Proving Temple's hypothesis for ¹Σ⁺, ³Σ⁺ and ³Π in two electrons on charges 3/2, 3/2, 1 and 3/2 (line, R = 1.5 bohr)

Two electrons move in the continuum around fixed point charges: X(1), X(2), X(3) and X(4) lie on a line in that order, with spacing R, where R = 1.5. In atomic units Ĥ = h₁ + h₂ + 1/r₁₂, with h = −∇²/2 − (3/2)/r_X(1) − (3/2)/r_X(2) − 1/r_X(3) − (3/2)/r_X(4). Energies omit the Coulomb energy among the centres, 2·(3/2)/1.5 + (9/4)/1.5 + (3/2)/3 + (9/4)/3 + (9/4)/4.5 = 5.25. The point group is C∞v, of whose rotations about the z axis only multiples of 45° are used to sort the states. In each of the sectors ¹Σ⁺ (totally symmetric), ³Σ⁺ and ³Π (transforming like x), the levels are E₀ ≤ E₁ ≤ …, with each multiplet counted once. How much repulsion must a bound on E₁ keep for Temple's inequality to bound E₀?

Bounds are rounded outwards (lower ones and ρ down, upper ones up). Gaps and widths come from the printed numbers, and the gaps are rounded up.

For a normalized ψ of K symmetrized correlated Gaussians, λ = ⟨Ĥ⟩ is an upper bound and r = (Ĥ − λ)ψ is the residual. If λ < ρ ≤ E₁, then (Ĥ − E₀)(Ĥ − ρ) ≥ 0, which gives Temple's E₀ ≥ λ − ‖r‖²/(ρ − λ). Even with half its kinetic energy, h is certified to stay above −5. So with T the electrons' kinetic energy and any s > 0, Ĥ + c ≥ (T + s)/2 for c = 10 + s/2. Dividing the product by Ĥ + c discounts the residual's short wavelengths, and gives the weighted bound E₀ ≥ λ − μ(ρ + c)/(ρ − λ) for a certified μ ≥ 2⟨r|(T + s)⁻¹|r⟩. Both norms are rounded up far enough to cover the rounding of λ.

The states of h below −0.82 are counted by the eigenvalues above 1 of its Birman–Schwinger kernel. Expanding that in 1540 Sturmians, with a bound on the rest, shows that eigenvalue number 24 is at most 0.978, so there are only 23: 9×σ + 5×π + 2×δ. Gaussian orbitals |i⟩ approximate those, and 3×σ + 2×π more, marked °, allow for correlation. Bounds on their residuals prove h ≥ Σ eᵢ|i⟩⟨i| − 0.82(1 − P), where P projects on all 30. These are the main ones used below, with their radius about the centre of charge, their mean inverse distance from each kind of centre (which shows where they sit) and their e:

orbital | √⟨r²⟩ | ⟨1/r_X(1)⟩ | ⟨1/r_X(2)⟩ | ⟨1/r_X(3)⟩ | ⟨1/r_X(4)⟩ | e
1σ | 1.37 | 0.78 | 1.43 | 0.72 | 0.36 | −3.359
2σ | 2.00 | 0.57 | 0.55 | 0.93 | 0.98 | −2.838
3σ | 2.23 | 1.01 | 0.73 | 0.55 | 0.73 | −2.431
4σ | 2.23 | 0.56 | 0.78 | 0.86 | 0.78 | −1.832
1π | 2.0 | 0.45 | 0.62 | 0.55 | 0.36 | −1.824
2π | 2.7 | 0.41 | 0.44 | 0.47 | 0.44 | −1.449
7σ | 4.0 | 0.38 | 0.37 | 0.33 | 0.35 | −1.096
3π | 3.5 | 0.36 | 0.39 | 0.37 | 0.34 | −1.087
5π | 4.8 | 0.26 | 0.28 | 0.29 | 0.27 | −0.838
10σ° | 2.5 | 0.85 | 0.75 | 0.65 | 0.61 | −0.655
7π° | 3.4 | 0.49 | 0.56 | 0.49 | 0.38 | −0.338

Without repulsion a configuration has its bare energy, the sum of its e. A state with an electron outside P is only known to lie above −3.359 − 0.82 = −4.179, a ceiling on every bound from these orbitals. Bazley's projection restores part of the repulsion: by Cauchy–Schwarz, 1/r₁₂ is at least the operator that is (Q r₁₂ Q)⁻¹ on a set Q of configurations and 0 elsewhere, so that replacement lowers every level. A bound is set either by an eigenvalue of the matrix inside Q or by something left outside. Q starts from the lowest two configurations. Each later step adds the lowest one outside if that holds the bound down, and otherwise the one that gains most at that step. The first few give a certificate: with their bare energies D on a diagonal and a rounded matrix M ≥ Q r₁₂ Q, completing squares in D + M⁻¹ − x leaves as many negative ones as there are eigenvalues below x. That is done with the exact M⁻¹ and shown rounded, without terms under 0.0005, and rounding M and x can leave it a little below the table's row for the same configurations. The conclusions use each table's last row, and not these short certificates. Each table also shows how far below λ the two bounds on E₀ fall with that ρ, rounded up.

¹Σ⁺ has 12·13/2 (σ⊗σ) + 7·8/2 (π⊗π) + 2·3/2 (δ⊗δ) = 109 configurations. With K = 256 (57 s), λ = −5.964200, ‖r‖² = 0.0978, s = 2, c = 11 and μ = 2.72×10⁻⁵.

added to Q | its bare energy | ρ set by | ρ | ρ − λ | Temple gap | weighted gap
nothing |  | 1σ 2σ | −6.197 | −0.232800 | no bound | no bound
(1σ)² | −3.359 − 3.359 = −6.718 | Q's matrix | −6.052 | −0.087800 | no bound | no bound
1σ 2σ | −3.359 − 2.838 = −6.197 | 1σ 3σ | −5.790 | 0.174200 | 0.562 | 0.000814
1σ 3σ | −3.359 − 2.431 = −5.790 | Q's matrix | −5.697 | 0.267200 | 0.367 | 0.000540
1σ 4σ | −3.359 − 1.832 = −5.191 | (2σ)² | −5.676 | 0.288200 | 0.340 | 0.000503
(2σ)² | −2.838 − 2.838 = −5.676 | Q's matrix | −5.675 | 0.289200 | 0.339 | 0.000501
(3σ)² | −2.431 − 2.431 = −4.862 | Q's matrix | −5.671 | 0.293200 | 0.334 | 0.000495
all 109 |  | Q's matrix | −5.645 | 0.319200 | 0.307 | 0.000457

In this order it takes two configurations to lift ρ above λ. For the first three, with x = −5.697:

rows of M | rows of M⁻¹, to four decimals | diagonal of D + M⁻¹ − x
1.501  −0.262  0.359 | 0.7011  0.0588  −0.1028 | −0.3199
−0.262  2.110  −0.580 | 0.0588  0.5175  0.1319 | 0.0175
0.359  −0.580  2.116 | −0.1028  0.1319  0.5262 | 0.4332

The quadratic form is about 0.433(v₃ − 0.237v₁ + 0.304v₂)² − 0.344(v₁ − 0.262v₂)² + 0.0009v₂². Outside Q nothing is below (2σ)² at −5.676, so E₁ ≥ −5.697.

³Σ⁺ has 12·11/2 (σ⊗σ) + 7·6/2 (π⊗π) + 2·1/2 (δ⊗δ) = 88 configurations. With K = 256 (56 s), λ = −5.794155, ‖r‖² = 0.0839, s = 2, c = 11 and μ = 1.69×10⁻⁵.

added to Q | its bare energy | ρ set by | ρ | ρ − λ | Temple gap | weighted gap
nothing |  | 1σ 3σ | −5.790 | 0.004155 | 20.2 | 0.021192
1σ 2σ | −3.359 − 2.838 = −6.197 | 1σ 3σ | −5.790 | 0.004155 | 20.2 | 0.021192
1σ 3σ | −3.359 − 2.431 = −5.790 | Q's matrix | −5.362 | 0.432155 | 0.195 | 0.000221
2σ 4σ | −2.838 − 1.832 = −4.670 | Q's matrix | −5.352 | 0.442155 | 0.190 | 0.000216
1σ 7σ | −3.359 − 1.096 = −4.455 | Q's matrix | −5.348 | 0.446155 | 0.189 | 0.000215
3σ 4σ | −2.431 − 1.832 = −4.263 | Q's matrix | −5.345 | 0.449155 | 0.187 | 0.000213
1σ 10σ° | −3.359 − 0.655 = −4.014 | Q's matrix | −5.343 | 0.451155 | 0.186 | 0.000212
all 88 |  | Q's matrix | −5.331 | 0.463155 | 0.182 | 0.000207

Dropping the repulsion already gives ρ > λ. For the first three, with x = −5.356:

rows of M | rows of M⁻¹, to four decimals | diagonal of D + M⁻¹ − x
2.73  −0.32  −0.05 | 0.3727  0.0524  0.0161 | −0.4683
−0.32  2.42  −0.46 | 0.0524  0.4347  0.0764 | 0.0007
−0.05  −0.46  2.65 | 0.0161  0.0764  0.3909 | 1.0769

The quadratic form is about 1.077(v₃ + 0.015v₁ + 0.071v₂)² − 0.469(v₁ − 0.109v₂)² + 0.0008v₂². Outside Q nothing is below 2σ 3σ at −5.269, so E₁ ≥ −5.356, against the table's −5.352.

³Π has 12·7 (σ⊗π) + 7·2 (π⊗δ) = 98 configurations. With K = 256 (96 s), λ = −4.71318, ‖r‖² = 0.0507, s = 2, c = 11 and μ = 5.60×10⁻⁵. This ψ also reaches ³Φ, which Bazley's bound puts above −4.179.

added to Q | its bare energy | ρ set by | ρ | ρ − λ | Temple gap | weighted gap
nothing |  | 1σ 2π | −4.808 | −0.09482 | no bound | no bound
1σ 1π | −3.359 − 1.824 = −5.183 | Q's matrix | −4.755 | −0.04182 | no bound | no bound
1σ 2π | −3.359 − 1.449 = −4.808 | 2σ 1π | −4.662 | 0.05118 | 0.991 | 0.00694
2σ 1π | −2.838 − 1.824 = −4.662 | Q's matrix | −4.455 | 0.25818 | 0.197 | 0.00142
1σ 5π | −3.359 − 0.838 = −4.197 | Q's matrix | −4.449 | 0.26418 | 0.192 | 0.00139
1σ 7π° | −3.359 − 0.338 = −3.697 | 1σ 3π | −4.446 | 0.26718 | 0.190 | 0.00138
1σ 3π | −3.359 − 1.087 = −4.446 | Q's matrix | −4.445 | 0.26818 | 0.190 | 0.00137
all 98 |  | Q's matrix | −4.434 | 0.27918 | 0.182 | 0.00132

In this order it takes two configurations to lift ρ above λ. For the first three, with x = −4.456:

rows of M | rows of M⁻¹, to four decimals | diagonal of D + M⁻¹ − x
2.34  −0.25  −0.04 | 0.4316  0.0384  0.0096 | −0.2954
−0.25  2.87  −0.24 | 0.0384  0.3544  0.0314 | 0.0024
−0.04  −0.24  2.76 | 0.0096  0.0314  0.3652 | 0.1592

The quadratic form is about −0.295(v₁ − 0.130v₂ − 0.032v₃)² + 0.159(v₃ + 0.205v₂)² + 0.0007v₂². Outside Q nothing is below 1σ 3π at −4.446, so E₁ ≥ −4.456, against the table's −4.455.

Below, E₀ is enclosed by λ and the smallest gap. Separate Ritz calculations bound E₁ from above. The width of E₀'s enclosure is given relative to the ionization energy (the ion's ground energy, from a separate trial function, less this level's upper bound: −3.356 + 5.964 = 2.608 for ¹Σ⁺, −3.356 + 5.794 = 2.438 for ³Σ⁺, −3.356 + 4.713 = 1.357 for ³Π).

sector | leading configurations of E₀ → E₁ (uncertified) | E₀ | width | E₁ | E₁ − E₀
¹Σ⁺ | (1σ)² (79%) → 1σ 2σ (75%) | [−5.964657, −5.964200] | 0.018% | [−5.645, −5.607] | [0.319, 0.358]
³Σ⁺ | 1σ 2σ (96%) → 1σ 3σ (96%) | [−5.794362, −5.794155] | 0.0085% | [−5.331, −5.312] | [0.463, 0.483]
³Π | 1σ 1π (94%) → 1σ 2π (88%) | [−4.71450, −4.71318] | 0.097% | [−4.434, −4.419] | [0.279, 0.296]

The second Ritz value of ψ's Gaussians, −4.410 in ³Π, is above E₁ and would be a false ρ. The lowest triplet is ³Σ⁺, as the same methods give ³Π ≥ −4.71450, ³Δ ≥ −4.191 and at least −4.179 in every other sector.